Density-matrix bounds for hydrazoic acid (HNNN) as N2–N1–H bends, (4e, 4o)

The model geometry is planar Cs, with these bond lengths in Å: N1–N2 1.23; N2–N3 1.13; N1–H 0.99. Angles: N1–N2–N3 180°, H–N1–N2 116°. From there the angle N2–N1–H is set to θ = 90°, 105°, 120°, 135°, 150°, 165° and 180°, the two arms turning rigidly in the molecular plane. At each point H is the Coulomb Hamiltonian of 4 electrons in the 4 natural orbitals of a ¹A′ CASSCF/cc-pVDZ solution, with 9 inner orbitals (8 a′, 1 a″) kept full. This finite model is defined by its integrals in double precision, and its lower bounds say nothing about the continuum.

Orbitals at 120° (Cs labels; main atomic weights):
1 (a″): mixed π; N3 2p 61%, N2 2p 23%
2 (a′): in-plane π(N2–N3); N3 2p 50%, N2 2p 39%
3 (a′): in-plane π*(N2–N3); N3 2p 49%, N2 2p 41%
4 (a″): π*(N–N); N2 2p 41%, N3 2p 39%

E(θ) is H's lowest singlet eigenvalue, in millihartree (mEh) from −163.847 hartree. The correlation energy will mean its depth below the restricted Hartree–Fock solution of H that is reached from Φ, the closed-shell determinant of these orbitals with most weight in that state. How do the lower bounds hold up along this path, and do MP2 or coupled cluster fall below them?

Energy bounds are rounded outwards (lower ones down, upper ones up), and MP2, CCSD and CCSD(T) energies towards E. The bounds' gaps, and the percentages that follow, come from the printed numbers.

⟨H⟩ is linear in the one- and two-electron density matrices (the moments), so its minimum under conditions that every state obeys is a lower bound, here certified in interval arithmetic. The minimizing moments are called the optimum. With annihilators a, occupations n = a†a and their total N, ⟨B†B⟩ ≥ 0 for any linear combination B of monomials aa (D), a†a† (Q) or a†a (G). For aaa (T1) or a†aa (T2), the three-electron terms cancel in ⟨B†B + BB†⟩ ≥ 0. The moments are spin-invariant, and obey the sum rules ⟨X(N − 4)⟩ = ⟨XS_z⟩ = 0 for X = 1 or a†a.

Full CI gives the trial state Ψ (¹A′), which is numerically exact, so the gaps below are the lower bounds' own slack.
θ | natural occupations | weight of Φ | correlation energy | E ≤
90° | 1.94 1.93 0.07 0.06 | 0.94 | 87.6 | −79.439
105° | 1.94 1.93 0.07 0.06 | 0.94 | 87.7 | −92.624
120° | 1.94 1.93 0.07 0.06 | 0.94 | 88.2 | −88.679
135° | 1.93 1.93 0.07 0.07 | 0.93 | 89.0 | −74.414
150° | 1.93 1.93 0.07 0.07 | 0.93 | 89.6 | −56.627
165° | 1.93 1.93 0.07 0.07 | 0.93 | 89.6 | −42.057
180° | 1.93 1.93 0.07 0.07 | 0.93 | 89.5 | −36.394

Lower bounds, with each gap as a share of the correlation energy:
θ | DQ | DQG | DQG+T1 | DQG+T1+T2
90° | −325 (280%) | −82.48 (3.5%) | −81.64 (2.5%) | −80.309 (0.99%)
105° | −339 (281%) | −95.69 (3.5%) | −94.84 (2.5%) | −93.495 (0.99%)
120° | −337 (282%) | −91.78 (3.5%) | −90.94 (2.6%) | −89.578 (1.0%)
135° | −325 (282%) | −77.55 (3.5%) | −76.75 (2.6%) | −75.358 (1.1%)
150° | −309 (282%) | −59.80 (3.5%) | −59.05 (2.7%) | −57.615 (1.1%)
165° | −296 (283%) | −45.24 (3.6%) | −44.54 (2.8%) | −43.067 (1.1%)
180° | −290 (283%) | −39.58 (3.6%) | −38.89 (2.8%) | −37.408 (1.1%)
mean seconds | 0.01 | 0.03 | 0.03 | 0.07

Next is the DQG optimum, uncertified. An eigenvalue is the least value of a condition's mean square over B with coefficients of norm 1 (– if above −10⁻⁵).
θ | DQG gap | largest difference from Ψ's occupations | T1 eigenvalue | T2 eigenvalue | gap closed by T1
90° | 3.041 | 0.0061 | −0.0019 | −0.0037 | 28%
105° | 3.066 | 0.0062 | −0.0020 | −0.0038 | 28%
120° | 3.101 | 0.0064 | −0.0019 | −0.0038 | 27%
135° | 3.136 | 0.0064 | −0.0018 | −0.0036 | 26%
150° | 3.173 | 0.0064 | −0.0015 | −0.0033 | 24%
165° | 3.183 | 0.0064 | −0.0014 | −0.0029 | 22%
180° | 3.186 | 0.0064 | −0.0014 | −0.0028 | 22%

At 120°, Ψ has the leading weights |2200⟩ 0.935, |1111⟩ 0.024, |2020⟩ 0.020 (digits are occupations of that point's natural orbitals, in order). The DQG optimum violates T2, for example on orbitals 1 [mixed π], 2 [in-plane π(N2–N3)], 3 [in-plane π*(N2–N3)] and 4 [π*(N–N)]. Take B₁ = a†₁↓a₂↓a₂↑ and B₂ = a†₄↓a₃↑a₂↓ (braces are anticommutators).
rounded mean of | Ψ | DQG
{B₁†, B₁} = (1−n₁↓)n₂↑n₂↓ + n₁↓(1−n₂↑)(1−n₂↓) = n₁↓ − n₁↓n₂↑ − n₁↓n₂↓ + n₂↑n₂↓ | 0.0385 | 0.0434
{B₂†, B₂} = n₂↓n₃↑(1−n₄↓) + (1−n₂↓)(1−n₃↑)n₄↓ | 0.0080 | 0.0066
{B₁†, B₂} = −[n₂↓ + (1−n₂↓)]a†₂↑a†₄↓a₃↑a₁↓ = −a†₂↑a†₄↓a₃↑a₁↓ | 0.0165 | 0.0186
In the last column the cross term's size exceeds the Cauchy–Schwarz limit √(0.0434×0.0066) = 0.0169. For B = B₁ − 2B₂, ⟨B†B + BB†⟩ = 0.0434 + 4×0.0066 − 4×0.0186 = −0.0046, against 0.0045 in Ψ. Alone, this 2×2 block gives E ≥ −91.67, closing 3.5% of the gap.

That optimum also violates T1, for example on orbitals 1 [mixed π], 2 [in-plane π(N2–N3)] and 4 [π*(N–N)]. Take B₁ = a₄↓a₂↑a₁↑ and B₂ = a₄↑a₂↓a₁↑.
rounded mean of | Ψ | DQG
{B₁†, B₁} = n₁↑n₂↑n₄↓ + (1−n₁↑)(1−n₂↑)(1−n₄↓) = 1 − n₁↑ − n₂↑ − n₄↓ + n₁↑n₂↑ + n₁↑n₄↓ + n₂↑n₄↓ | 0.0072 | 0.0067
{B₂†, B₂} = n₁↑n₂↓n₄↑ + (1−n₁↑)(1−n₂↓)(1−n₄↑) | 0.0016 | 0.0017
{B₁†, B₂} = [n₁↑ + (1−n₁↑)]a†₂↑a†₄↓a₄↑a₂↓ = a†₂↑a†₄↓a₄↑a₂↓ | 0.0034 | 0.0047
For B = B₁ − 2B₂, the last column gives ⟨B†B + BB†⟩ = 0.0067 + 4×0.0017 − 4×0.0047 = −0.0053, against 0.0000 in Ψ. Alone, this 2×2 block gives E ≥ −91.74, closing 1.3% of the gap.

At 165°, Ψ has the leading weights |2200⟩ 0.932, |1111⟩ 0.026, |2020⟩ 0.019. The DQG optimum violates T1, for example on orbitals 1 [mixed π], 2 [mixed], 3 [in-plane π*(N–N)] and 4 [π*(N–N)]. Take B₁ = a₄↑a₂↓a₂↑ and B₂ = a₃↓a₂↑a₁↑.
rounded mean of | Ψ | DQG
{B₁†, B₁} = n₂↑n₂↓n₄↑ + (1−n₂↑)(1−n₂↓)(1−n₄↑) = 1 − n₂↑ − n₂↓ − n₄↑ + n₂↑n₂↓ + n₂↑n₄↑ + n₂↓n₄↑ | 0.0383 | 0.0437
{B₂†, B₂} = n₁↑n₂↑n₃↓ + (1−n₁↑)(1−n₂↑)(1−n₃↓) | 0.0081 | 0.0079
{B₁†, B₂} = −[n₂↑ + (1−n₂↑)]a†₂↓a†₄↑a₃↓a₁↑ = −a†₂↓a†₄↑a₃↓a₁↑ | −0.0176 | −0.0198
In the last column the cross term's size exceeds the Cauchy–Schwarz limit √(0.0437×0.0079) = 0.0186. For B = B₁ + 2B₂, ⟨B†B + BB†⟩ = 0.0437 + 4×0.0079 − 4×0.0198 = −0.0039, against 0.0003 in Ψ. Alone, this 2×2 block gives E ≥ −44.87, closing 12% of the gap.

At 180°, where the DQG gap is largest in mEh, Ψ has the leading weights |2200⟩ 0.932, |1111⟩ 0.027, |0220⟩ 0.019. The DQG optimum violates T1, for example on orbitals 1, 2 [mixed π] and 3, 4 [π*(N–N)]. Take B₁ = a₃↑a₂↓a₂↑ and B₂ = a₄↓a₂↑a₁↑.
rounded mean of | Ψ | DQG
{B₁†, B₁} = n₂↑n₂↓n₃↑ + (1−n₂↑)(1−n₂↓)(1−n₃↑) = 1 − n₂↑ − n₂↓ − n₃↑ + n₂↑n₂↓ + n₂↑n₃↑ + n₂↓n₃↑ | 0.0380 | 0.0433
{B₂†, B₂} = n₁↑n₂↑n₄↓ + (1−n₁↑)(1−n₂↑)(1−n₄↓) | 0.0082 | 0.0081
{B₁†, B₂} = −[n₂↑ + (1−n₂↑)]a†₂↓a†₃↑a₄↓a₁↑ = −a†₂↓a†₃↑a₄↓a₁↑ | 0.0177 | 0.0199
For B = B₁ − 2B₂, the last column gives ⟨B†B + BB†⟩ = 0.0433 + 4×0.0081 − 4×0.0199 = −0.0039, against 0.0000 in Ψ. Alone, this 2×2 block gives E ≥ −39.21, closing 12% of the gap.

MP2, CCSD (iterated from the CISD amplitudes) and CCSD(T) are floating-point values for the same H, on the restricted Hartree–Fock solution that Φ relaxes to.
θ | HOMO–LUMO gap (hartree) | MP2 | CCSD | CCSD(T)
90° | 0.77 | −66.8 | −78.21 | −78.41
105° | 0.76 | −79.9 | −91.38 | −91.59
120° | 0.75 | −76.3 | −87.42 | −87.60
135° | 0.74 | −62.9 | −73.14 | −73.28
150° | 0.74 | −46.3 | −55.34 | −55.42
165° | 0.74 | −32.6 | −40.75 | −40.82
180° | 0.74 | −27.3 | −35.09 | −35.15
All the values shown lie above the upper bounds, and so above E.

One point's lower bound and another's upper bound enclose E(180°) − E(105°), which the trial energies put at 56.23.
conditions | at least | at most | width over that
DQG | −39.58 − (−92.624) = 53.044 | −36.394 − (−95.69) = 59.296 | 11%
DQG+T1 | −38.89 − (−92.624) = 53.734 | −36.394 − (−94.84) = 58.446 | 8.4%
DQG+T1+T2 | −37.408 − (−92.624) = 55.216 | −36.394 − (−93.495) = 57.101 | 3.4%
DQG proves that 105° is the lowest of these points in this orbital space, whereas DQ cannot rule out 90°, 120°, 135°, 150°, 165° or 180°.